Boundary terms in a cluster bound for the Hubbard model on the chain at n = 1

Spin-½ electrons move on an infinite one-dimensional lattice. The bonds are j–(j+1). Each site has two bonds.

  H = −Σ_bonds t T_ij + Σ_sites (U/2) q_i²,

with T_ij = Σ_σ (c†_iσ c_jσ + h.c.) and q_i = n_i − 1. Here t = 1 and U = 1. There is n = 1 electron per site, and e is the ground-state energy per site.

Take 5 consecutive sites, numbered 1 to 5. Which equalities between the means of equivalent operators raise its lower bound on e most, starting from equal weights?

Bounds are rounded outwards (lower ones down, upper ones up). Gaps and percentages come from the printed numbers.

Averaging a ground state over the lattice's symmetries keeps its energy and gives equivalent terms equal means. So if a cluster operator h has the same total coefficient, for each type of term, as one cell of H, then e = ⟨h⟩, which is at least the lowest level λ of h over all sectors of particle number and Sᶻ. Particle–hole symmetry makes a chemical potential unnecessary. A cluster's means refer to the lowest state of h, or to a mixture if there are several. The cluster has the bonds 12 23 34 45. Equal weights give
  h = −0.25(T_12 + T_23 + T_34 + T_45) + 0.1(q_1² + q_2² + q_3² + q_4² + q_5²),
and e ≥ −1.1494. The largest sector has 100 states. Some of the means that should agree are (uncertified)
  q_1² 0.363, q_2² 0.440, q_3² 0.391;
  T_12 1.555, T_23 1.143.

Upper bounds come from trial states. Uncorrelated sites, filled at random so as to minimize just the on-site terms, have energy 0. A Hartree–Fock state with no appreciable local spins and about equal densities on all sites gives e ≤ −1.0232. Matrix-product states of bond dimension 16, 40 and 100 give e ≤ −1.0341, −1.0392 and −1.0401. A gap is the distance from a lower bound to −1.0401, relative to the energy 1.0401 gained over the uncorrelated sites.

If operators F and G are equivalent in the lattice, a multiple of F − G may be added to h, and the best one forces ⟨F⟩ = ⟨G⟩. Below, operators are averaged over the permutations generated by (1 5)(2 4). We write S_i for the spin at i, P_ij = c†_i↑ c†_i↓ c_j↓ c_j↑ + h.c., X_ij = Σ_σ (c†_iσ c_jσ + h.c.)(n_i,−σ − ½) and Y_ij = Σ_σ (c†_iσ c_jσ + h.c.)(n_i,−σ − n_j,−σ)². For the five types of operator whose means disagree most, among simple ones on up to three orbitals, imposing just the most violated relation gives
  Y_12 − Y_23, with mean 0.503: e ≥ −1.1199;
  T_12 − T_23, with mean 0.412: e ≥ −1.1231;
  q_2² T_45 − q_1² T_34, with mean 0.250: e ≥ −1.1206;
  q_3² T_12 − q_1² T_23, with mean 0.213: e ≥ −1.1303;
  S_2·S_3 − S_1·S_2, with mean 0.132: e ≥ −1.1281.
Each step below makes such trials and keeps the best, reoptimizing all coefficients.
step | F | G | ⟨F⟩, ⟨G⟩ before | both after | lower bound | its rise as a share of the starting gap
1 | Y_12 | Y_23 | 1.302, 0.799 | 0.988 | −1.1199 | 27%
2 | q_3² T_12 | q_1² T_23 | 0.586, 0.361 | 0.522 | −1.1049 | 14%
3 | X_31 | X_24 | 0.034, −0.005 | 0.013 | −1.1030 | 1.7%
4 | T_12 | T_23 | 1.330, 1.306 | 1.315 | −1.1017 | 1.2%
5 | q_2² T_45 | q_1² T_34 | 0.575, 0.548 | 0.566 | −1.1013 | 0.4%
6 | P_23 | P_12 | 0.186, 0.182 | 0.184 | −1.1012 | 0.1%
7 | q_3 T_24 | q_2 T_13 | −0.394, −0.398 | −0.397 | −1.1012 | 0%

Steps 1, 2, 3, 5, 6 and 7 bring in operators that h did not contain. Rounded to three decimals, the final certificate adds to h
  0.022(Y_12 − Y_23) + 0.093(q_3² T_12 − q_1² T_23) + 0.09(X_31 − X_24) + 0.101(T_12 − T_23) + 0.023(q_2² T_45 − q_1² T_34) + 0.047(P_23 − P_12) + 0.015(q_3 T_24 − q_2 T_13).
With 0, 1, 2, … electrons the lowest levels are about 0.50, −0.12, −0.70, −0.93, −1.101, −1.101, −1.101, −0.93, −0.70, −0.12, 0.50. The proved minimum gives e ≥ −1.1012.

Optimizing the weights of H's terms imposes 3 relations and gives −1.1020. Whole families, with S_ij = ½ c†_i σ c_j + h.c. (σ being the Pauli matrices) and R_kij = c†_k↑ c†_k↓ (c_i↓ c_j↑ + c_j↓ c_i↑) + h.c., add to that:
family | more relations | lower bound | share of that gap closed
+ X_ij | 2 | −1.1011 | 1.5%
+ q_k² T_ij | 4 | −1.1012 | 1.3%
+ q_k² S_i·S_j | 6 | −1.1013 | 1.1%
+ S_i·S_j | 2 | −1.1013 | 1.1%
+ P_ij | 2 | −1.1013 | 1.1%
+ q_i q_j | 2 | −1.1014 | 1.0%
+ S_k·S_ij | 2 | −1.1015 | 0.8%
+ R_kij | 2 | −1.1016 | 0.6%
+ q_k T_ij | 2 | −1.1016 | 0.6%
+ the families on up to two orbitals together | 11 | −1.1011 | 1.5%
+ the families on up to three orbitals together | 27 | −1.1011 | 1.5%
The first eight families' largest mismatches at the optimized weights are X_13 0.035 against X_24 0.001; q_2² T_34 0.560 against q_1² T_23 0.537; q_1² S_2·S_3 −0.073 against q_2² S_3·S_4 −0.083; S_1·S_3 0.026 against S_2·S_4 0.015; P_24 −0.010 against P_13 −0.023; q_2 q_4 −0.010 against q_1 q_3 −0.023; S_2·S_35 0.189 against S_1·S_24 0.170; R_235 −0.189 against R_124 −0.201.
The families q_i² q_j² and Y_ij, with three relations in all, gain next to nothing alone and have no row. The last row took 0.1 s from a warm start, and the seven chosen relations reach 99.8% of its gain over their starting point.

The gap 0.0610 of the best bound splits among the terms of H by the difference of their uncertified means:
term | coefficient per site | mean in the bound | in the best trial state | part of the gap
q_i² | 0.5 | 0.4291 | 0.4305 | 0.001
T_ij | −1 | 1.3156 | 1.2554 | 0.060

Result: −1.1011 ≤ e ≤ −1.0401, a gap of 5.9%. The lower bound comes from adding the family X_ij, by a separate certificate that is not shown. The best mean-field energy found, −1.0232, is too high by 0.0169 to 0.0779.